Closed-form bounds for a C₂₂H₁₆ hydrocarbon with four hexagons in the Hubbard model

The molecule is C₂₂H₁₆, with the SMILES C=Cc1ccc2ccc3ccc(-c4ccccc4)cc3c2c1. Its 22 carbons, numbered in that order, have one π orbital each, and the 25 bonds are 1–2–…–18, 19–20–21–22, 3–22, 6–21, 9–20, 12–19 and 13–18. The Hamiltonian is H = −t Σ hᵢⱼ + U Σ nᵢ↑nᵢ↓, where hᵢⱼ = Σσ (c†ᵢσ cⱼσ + h.c.) hops along a bond. Here t = 1 and U = 1, so energies are in units of t.

We bracket E₀, the lowest energy of this finite lattice model with 22 π electrons, from the bond graph and its spectrum. Working figures are rounded, while bounds come from interval arithmetic.

Bounds are rounded outwards (lower ones down, upper ones up), and working figures to the nearest. Gaps and percentages come from the printed bounds, and a percentage after “at least” is rounded down.

The graph is bipartite, with the 11 atoms 1, 3, 5, 7, 9, 11, 13, 15, 17, 19 and 21 on one sublattice and 11 on the other, so by Lieb's theorem the ground state has spin 0. Its adjacency matrix A has no zero eigenvalues, and the eigenvalues are ±x, where y = x² solves y¹¹ − 25y¹⁰ + 265y⁹ − … − 100 = 0. So x = 2.4785, 2.2153, 1.9749, 1.6776, 1.4142, 1.3476, 1 (twice), 0.7834, 0.7524 and 0.4894. Dropping the repulsion gives E₀ ≥ −2Σx ≥ −30.267.

At half filling the repulsion equals 0.5Σ(nᵢ − 1)². Give each atom all of its repulsion and half of each hop. Its d neighbours act as one orbital with hopping √d/2, so that star's lowest energy is 0.25 − √(0.0625 + d). With one of degree 1, 14 of degree 2 and seven of degree 3, E₀ ≥ −0.7808 − 14×1.1862 − 7×1.5000 = −27.8876.

Langer and Mattis's bound splits H − 5.5 by spin, into two copies of Tσ + 0.25Σsᵢ(nᵢσ − ½), where Tσ is one spin's hopping and sᵢ = 2nᵢ,−σ − 1 = ±1 is conserved. With s the diagonal matrix of those signs, each is at least −½tr√(A² + 0.0625 − 0.25(As + sA)). Changing sign on one sublattice reverses only the last term, so by concavity it can be dropped:
E₀ ≥ 5.5 − tr√(A² + 0.0625) ≈ 5.5 − 2(2.4911 + 2.2294 + 1.9907 + 1.6961 + 1.4361 + 1.3706 + 2×1.0308 + 0.8223 + 0.7928 + 0.5496) = −25.3806, and the certified bound is E₀ ≥ −25.381.

Counting closed walks avoids the eigenvalues. From tr A² = 50, Jensen's inequality gives E₀ ≥ 5.5 − 22√(25/11 + 0.0625) ≥ −28.120. The graph has 25 bonds, 35 two-bond paths, 49 three-bond paths, seven three-armed stars and four 6-cycles, so tr A⁴ = 2×25 + 4×35 = 190 and tr A⁶ = 2×25 + 12×35 + 6×49 + 12×7 + 12×4 = 896. The Gauss rule with these moments of y = x² has nodes at the roots of 140y² − 851y + 725, 1.0247 and 5.0539, with weights 15.1855 and 6.8145. It can only overestimate √(y + 0.0625), whose fourth derivative is negative, so E₀ ≥ −25.748, which recovers 87% of the 2.739 that Jensen lost.

From above, the free determinant has double occupancy 1/4 on each atom, so E₀ ≤ 5.5 − 2Σx ≤ −24.766.

The free determinant Φ can also be mixed with Σ(nᵢ↑ − ½)(nᵢ↓ − ½)Φ. Φ's bond orders pᵢⱼ = (sign A)ᵢⱼ are 0.907 (1–2), 0.411 (2–3), 0.568 (3–4), 0.640 (3–22), 0.722 (4–5), 0.566 (5–6), 0.513 (6–7), 0.535 (6–21), 0.767 (7–8), 0.512 (8–9), 0.567 (9–10), 0.537 (9–20), 0.719 (10–11), 0.576 (11–12), 0.374 (12–13), 0.649 (12–19), 0.617 (13–14), 0.677 (14–15), 0.660 (15–16), 0.602 (19–20), 0.455 (20–21) and 0.605 (21–22) up to symmetry. Before rounding, they have Σp⁴ = 4.1690 over all pairs and Σp³ = 6.1171 over bonds. By Wick's theorem the new state has norm² v = (22 + 2×4.1690)/16 = 1.8961, and lies (30.2666 + 2×6.1171)/(4v) = 5.6037 above Φ. This two-state mixture has about −24.7666 + 2.80185 − √(2.80185² + v), and gives E₀ ≤ −25.086.

With the two-state mixture, −25.381 ≤ E₀ ≤ −25.086, a gap of 1.2% of that state's binding energy from separate atoms. A matrix-product state of bond dimension 200 reaches −25.133, so at least 15% of that gap is on the upper side. Redoing the closed-form constructions at other U gives:

U | E₀ ≥ | ≤ free determinant | ≤ two-state mixture | gap to the best of these
0.25 | −28.931 | −28.891 | −28.912 | 0.066%
0.5 | −27.673 | −27.516 | −27.599 | 0.27%
2 | −21.586 | −19.266 | −20.393 | 5.9%
3 | −18.628 | −13.766 | −15.956 | 17%
4 | −16.287 | −8.266 | −11.644 | 40%